Enclosing the natural occupation numbers of chloroform

Chloroform, CHCl₃, has the SMILES ClC(Cl)Cl, whose order numbers its heavy atoms. The conformer taken has these (x, y, z) in Å and their images under x → −x: Cl1 (1.45, −0.44, −0.84), C2 (0, 0.11, 0), Cl4 (0, −0.44, 1.67), H on C2 (0, 1.20, 0). Ĥ is the Coulomb Hamiltonian of 8 electrons (50 more are frozen) in 8 orbitals: 17a′² 10a″² 18a′² 11a″² of Hartree–Fock (RHF) in cc-pVDZ, and the span of their 4 most occupied MP2 natural virtuals. Its rounded integrals define a finite-basis problem, not the continuum one. Energies are in mEh, with totals counted from E(RHF) = −1416.938 Eh. The Fock levels are 17a′ −467 (44% on Cl4), 10a″ −466, 18a′ −465 (30% on Cl4), 11a″ −449, 19a′ 405, 20a′ 722, 12a″ 723 and 13a″ 950. Percentages are uncertified weights of orbitals on atoms and, below, of vectors in excitations i → a of the RHF determinant (only the largest are listed).

ψ is the lowest of 900 ¹A′ states (in Cs), and n₁ ≥ … ≥ n₈ are the eigenvalues of its spin-summed one-electron density matrix. Given sharp floors L under its energy and β under the next level, bound them from the energies E and occupations of trial states φ: configuration interaction with at most a given number of unpaired electrons, the seniority. Bounds are rounded outwards. Widths are taken from the printed bounds; other table entries, intermediate steps and diagnostics use unrounded values.

As an exception, sums of occupations come from their rounded bounds. The margin (±) from Weyl's inequality is rounded up.

The second ¹A′ level (98% 18a′ → 19a′), rounded down, is β = 603. A verified Cholesky factorization of Ĥ − β plus a rank-one term proves that only ψ lies below it (this step needs the whole matrix, and is not timed below). A converged Temple bound gives L ≈ −11.1082. By Eckart, the angle between φ and ψ has sin²θ ≤ (E − L)/(β − L). Half of any orbital's occupation is a probability, sin²α, and no measurement separates two states by more than their angle, so α moves by at most θ. By min–max this holds for each n_k.

Seniority 4 lies 0.0046190 above L, so θ ≤ arcsin √(0.0046190/614.108) ≈ 0.002743. Its n₅ = 0.00383 has α = 0.0438, so ψ's lies between 2 sin²(0.0438 − θ) and 2 sin²(0.0438 + θ), in [0.00336, 0.00433]. Its n₄ = 1.99582 has α = 1.5251, so ψ's lies between 2 sin²(1.5251 − θ) and 2 sin²(1.5251 + θ), in [1.9953, 1.9964]. Weyl's inequality with the trace distance gives only n₅ = 0.0038 ± 0.00549, which does not even prove it positive. The last column divides by the uncertified true n₅ = 0.00383.
φ | dimension | ms to find φ | E − L | θ ≤ | true θ (uncertified) | n₄ of φ | of ψ | n₅ of φ | of ψ | width/n₅
RHF | 1 | <0.1 | 11.1 | 0.135 | 0.079 | 2 | [1.963, 2] | 0 | [0, 0.037] | 9.7
seniority 0 | 70 | 0.3 | 5.69 | 0.0965 | 0.055 | 1.9978 | [1.966, 2] | 0.0022 | [0, 0.034] | 8.9
seniority 2 | 310 | 3 | 5.11 | 0.0914 | 0.052 | 1.9974 | [1.967, 2] | 0.0025 | [0, 0.033] | 8.6
seniority 4 | 766 | 28 | 0.00462 | 0.00275 | 0.0012 | 1.9958 | [1.9953, 1.9964] | 0.0038 | [0.00336, 0.00433] | 0.25
seniority 6 | 886 | 46 | 0.00197 | 0.00180 | 0.00073 | 1.9958 | [1.99548, 1.99614] | 0.0038 | [0.00352, 0.00415] | 0.16

With seniority 6's θ ≤ 0.00180:
occupation | φ's natural orbital | in φ | α | in ψ
n₁ | 98% 18a′ | 1.9984 | 1.5422 | [1.99815, 1.99857]
n₂ | 99% 11a″ | 1.9974 | 1.5344 | [1.99708, 1.99761]
n₃ | 98% 17a′ | 1.9962 | 1.5270 | [1.99584, 1.99648]
n₄ | 99% 10a″ | 1.9958 | 1.5250 | [1.99548, 1.99614]
n₅ | 98% 19a′ | 0.0038 | 0.0438 | [0.00352, 0.00415]
n₆ | 96% 12a″ | 0.0030 | 0.0389 | [0.00275, 0.00332]
n₇ | 98% 20a′ | 0.0030 | 0.0386 | [0.00271, 0.00327]
n₈ | 96% 13a″ | 0.0025 | 0.0351 | [0.00221, 0.00273]

The weak occupations, from n₅ on, add up to [0.0111, 0.0135], while 8 less the others gives [0.0112, 0.0135]. Provably none lies between 0.02 and 1.98, a common rule for choosing active orbitals. Lowering L by 0.1 would widen n₅ to [0.0019, 0.0065], by 1 to [0, 0.015] and by 10 to [0, 0.058].